Glauber dynamics of a lattice gas on the triangular lattice

Every site of the triangular lattice (each site has 6 neighbours) has a particle (●) or none (○). A configuration's weight has a factor 1/2 per bond with both ends occupied and 2/3 per particle. At rate 1 each site is redrawn given the rest. Bound the generator's least nonzero decay rate Δ, for all large periodic systems whose sides are multiples of 6 cells.

All bounds and ranges are rounded outwards (lower limits down, upper ones up). The percentage width comes from the printed bounds.

Dobrushin's bound. A one-site difference between two coupled copies heals at rate 1. It spreads to a neighbour no faster than its influence, the total variation by which it changes that neighbour's law. So Δ ≥ 1 − Σ influence. Throughout, outside neighbours are treated as independent, even if shared or adjacent, which only adds cases. A site's law, as one neighbour (the partner) changes, with one row for each value of its odds:
other neighbours | odds ●:○ without the partner | P(●) if the partner is ●, ○ | influence
●●●●● | 1:48 | 1/97, 1/49 | 48/4753
●●●●○ | 1:24 | 1/49, 1/25 | 24/1225
●●●○○ | 1:12 | 1/25, 1/13 | 12/325
●●○○○ | 1:6 | 1/13, 1/7 | 6/91
●○○○○ | 1:3 | 1/7, 1/4 | 3/28
○○○○○ | 2:3 | 1/4, 2/5 | 3/20
Here 1 − (6·0.15) gives Δ ≥ 1/10.

Pairs. Minus the generator is a sum H of projectors hₓ = 1 − (conditional average over site x), which commute unless adjacent, so H² ≥ H + Σ{h,h′} over bonds. Also {h,h′} ≥ −c(h + h′), with c the two sites' maximal correlation given the rest. The largest distinct values:
their odds without each other | joint weights | c²
2:3, 2:3 | [[2,6], [6,9]] | 18²/(8·15·8·15) = 9/400
So the largest c equals the largest influence, and this gains nothing on Dobrushin.

The coefficient of h may depend on the other sites, which h leaves alone. An exact check shows {h,h′} + ah + a′h′ ≥ 0 with these a, listed by the site's odds without its partner, for partner ●, ○:
1:48 → 0.104, 0.01; 2:3 → 0.244, 0.112; 1:24 → 0.132, 0.018; 1:12 → 0.159, 0.032; 1:6 → 0.191, 0.055; 1:3 → 0.225, 0.085
Over its bonds, a site's a add up to 6·0.104 = 0.624 amid ●●●●●●; 0.01 + 5·0.132 = 0.67 amid ●●●●●○; 2·0.018 + 4·0.159 = 0.672 amid ●●●●○○; 3·0.032 + 3·0.191 = 0.669 amid ●●●○○○; 4·0.055 + 2·0.225 = 0.67 amid ●●○○○○; 0.244 + 5·0.085 = 0.669 amid ●○○○○○; 6·0.112 = 0.672 amid ○○○○○○. The largest possible sum is 0.672, so Δ ≥ 0.328.

Clusters. A semidefinite program shares the products in H² among the bonds and the connected sets of k sites, so that each set's Σb{h,h′} + Σah is ≥ 0 for every boundary. Then Δ ≥ 1 − Σa, summed over the sets that contain a site.
k | shapes | boundary cases | Δ ≥ (each a constant) | Δ ≥ (each a depends on the neighbours) | unknowns in the latter | seconds
2 | 1 | 21 | 0.0999 | 0.332 | 12 | 0.04
3 | 2 | 161 | 0.552 | 0.616 | 57 | 0.3
4 | 4 | 1220 | 0.569 | 0.622 | 180 | 14
Without the positive products of non-neighbours, k = 4 gives 0.620.

Upper bound. Δ ≤ ⟨H²⟩/⟨H⟩ for any test function. Take Σεₓuₓ, with u = 1, 0 on ●, ○ and ε having phases in multiples of π/3 whose differences have mean cosine −1/2 (averaging over the pattern's symmetric images gives every such bond that mean). With dₓ = hₓuₓ, the ratio is 1 + 2Σ_bonds Re(ε*ε′)⟨dd′⟩/Σ_sites |ε|²⟨d²⟩. Each average lies between its extremes over all boundary conditions of a surrounding patch:
patch | ⟨d²⟩ | ⟨dd′⟩ | Δ ≤
10 sites (0.03 s) | 0.142 to 0.209 | 0.0143 to 0.0275 | 0.795
14 sites (0.04 s) | 0.144 to 0.191 | 0.0145 to 0.0242 | 0.773
20 sites (0.5 s) | 0.151 to 0.169 | 0.015 to 0.02 | 0.734
Per cell, the last is 1 + (−3·0.015)/(0.169). So 0.622 ≤ Δ ≤ 0.734, a width of 15% of the upper bound.